40 bosons on Haldane's sphere at 2l = 19 with gate-screened repulsion

N = 40 bosons share the 20 orbitals of one Landau level on a sphere, a finite shell with l = 19/2. That is one flux quantum above the value 2l = (1/2) N − 2 of the Read–Rezayi ν = 2 state. With n_m the number of pairs of angular momentum 2l − m (m even), and Haldane's pseudopotentials V_m as coefficients,
H = 0.8311 n₀ + 0.2623 n₂ + 0.1751 n₄ + 0.1366 n₆ + 0.115 n₈ + 0.1014 n₁₀ + 0.0925 n₁₂ + 0.0866 n₁₄ + 0.083 n₁₆ + 0.0811 n₁₈.
These are the rounded values for 1/r − 1/√(r² + 100) (in units of e²/εℓ) in the n = 0 Landau level, with r the chord in magnetic lengths ℓ and radius √(19/2). There is no neutralizing background. Bound the ground-state energy E.

Bounds are rounded outwards (lower ones down, upper ones up), and the certificate's constant down. Gaps come from the printed numbers.

The 10 numbers n_m ≥ 0 sum to 780. Spread evenly over the pair states they give 217.08, the mean energy of all 1.4×10¹⁵ states. The occupations 4 0 0 0 13 0 0 0 0 0 0 0 15 0 0 0 0 0 8 0 of the L_z orbitals give E ≤ 180.91. An unrestricted condensate (0.2 s) gives E ≤ 184.44. Gaps to the best upper bound are given as shares of the 36.17 gained below that mean.

Minimizing ⟨H⟩ over mean n_m, under conditions that every state obeys, bounds E from below. The rank-k density multipole has the square G_k = 40 + 2 Σ R_k(m) n_m ≥ 0, where the 6j symbol in R_k(m) = 20(−1)^m{19/2 19/2 19−m; 19/2 19/2 k} makes it a polynomial in x = (19 − m)(20 − m)/199.5 − 1: R₁ = x, R₂ = (399 x² + 2 x − 133)/264.
With G₁ alone, the minimum 112.96 has n₄ ≈ 166.55 and n₆ ≈ 613.45, where R₁ ≈ 0.203, −0.088 and G₁ = 0. Dually, with rounded multipliers, every V_m ≥ 0.1482 + 0.1324 R₁, and Σ R_k n_m ≥ −20, so E ≥ 780·0.1482 − 20·0.1324 ≥ 112.94.
With G₁ and G₂ alone, the minimum 131.54 has n₂ ≈ 147.52, n₄ ≈ 442.07 and n₁₈ ≈ 190.41, where R₂ ≈ −0.069, −0.440, 0.970 and G₁ = G₂ = 0. Dually, again with rounded multipliers, every V_m ≥ 0.1751 + 0.1736 R₁ + 0.0802 R₂, so E ≥ 780·0.1751 − 20·0.2538 ≥ 131.50.
With G₁, …, G₃ alone, the minimum 142.09 has n₀ ≈ 2.05, n₂ ≈ 386.66, n₁₀ ≈ 312.09 and n₁₂ ≈ 79.20, where R₃ ≈ 0.547, −0.425, 0.418, 0.159 and G₁ = G₂ = G₃ = 0.
With G₁, …, G₄ alone, the minimum 161.20 has n₀ ≈ 46.20, n₂ ≈ 282.57, n₈ ≈ 338.72, n₁₀ ≈ 30.23 and n₁₈ ≈ 82.28, where R₄ ≈ 0.365, −0.383, 0.024, −0.354, 0.900 and G₁ = G₂ = G₃ = G₄ = 0.
Each row gives the bound, and the multipole that its minimum violates most, both from unrounded n_m.
conditions | E ≥ | gap | worst multipole | time
G_k, k ≤ 1 | 112.96 | 188% | G₂ = −711 | <1 ms
G_k, k ≤ 2 | 131.54 | 136% | G₃ = −709 | <1 ms
G_k, k ≤ 3 | 142.09 | 107% | G₄ = −540 | 1 ms
G_k, k ≤ 4 | 161.20 | 54% | G₅ = −363 | <1 ms
G_k, k ≤ 5 | 166.34 | 40% | G₁₁ = −37 | <1 ms
G_k, k ≤ 6 | 166.49 | 40% | all ≥ 0 | 1 ms
Onsager's choice, subtracting the potential's own multipole expansion, gives 162.05 (gap 52%).

A rounded certificate for the full linear program subtracts
0.1481 G₁ + 0.1249 G₂ + 0.0884 G₃ + 0.0496 G₄ + 0.0196 G₅ + 0.0041 G₆
from H, leaving the constant −17.38800 and pair energies ≥ 0.23566. So E ≥ 780·0.23566 − 17.38800 ≥ 166.42. The best trial state's excess of 14.49 over that sits, by unrounded values, in G₂ (29%), G₁ (26%), G₃ (21%), G₄ (13%), G₅ (6%) and n₄ (3%), with the other 2% in smaller terms. The unrounded certificate, which isn't printed, proves the stronger 166.49.

In all, 166.49 ≤ E ≤ 180.91, with the lower bound from the unrounded certificate.

The mean n_m at each optimum, and the structure factor from all the unrounded n_m (uncertified):
m | x | spread evenly | linear program | best trial
0 | 0.90 | 144.86 | 59.86 | 85.50
2 | 0.53 | 130.00 | 233.24 | 190.99
4 | 0.20 | 115.14 | 0 | 57.51
6 | −0.09 | 100.29 | 200.95 | 146.33
8 | −0.34 | 85.43 | 102.57 | 100.95
10 | −0.55 | 70.57 | 0 | 43.46
12 | −0.72 | 55.71 | 89.07 | 61.93
14 | −0.85 | 40.86 | 79.00 | 56.58
16 | −0.94 | 26.00 | 0 | 35.84
18 | −0.99 | 11.14 | 15.30 | 0.91
G_k/40 for k = 1, …, 12, linear program: 0, 0, 0, 0, 0, 0, 8.16, 8.02, 1.39, 2.56, 0.28, 1.94.
Best trial: 0.65, 0.85, 0.84, 0.93, 1.09, 1.40, 6.22, 4.54, 3.28, 1.99, 2.21, 2.02.

Adding ⟨H⟩ ≤ 180.91 and extremizing each quantity proves that every ground state has 59.85 ≤ ⟨n₀⟩ ≤ 97.53, 61.71 ≤ ⟨n₂⟩ ≤ 254.27, ⟨G₇⟩ ≤ 434.16 and G₁ ≤ 97.4. As L(L + 1) = 99.75 G₁, its angular momentum is L ≤ 98, out of a possible 380.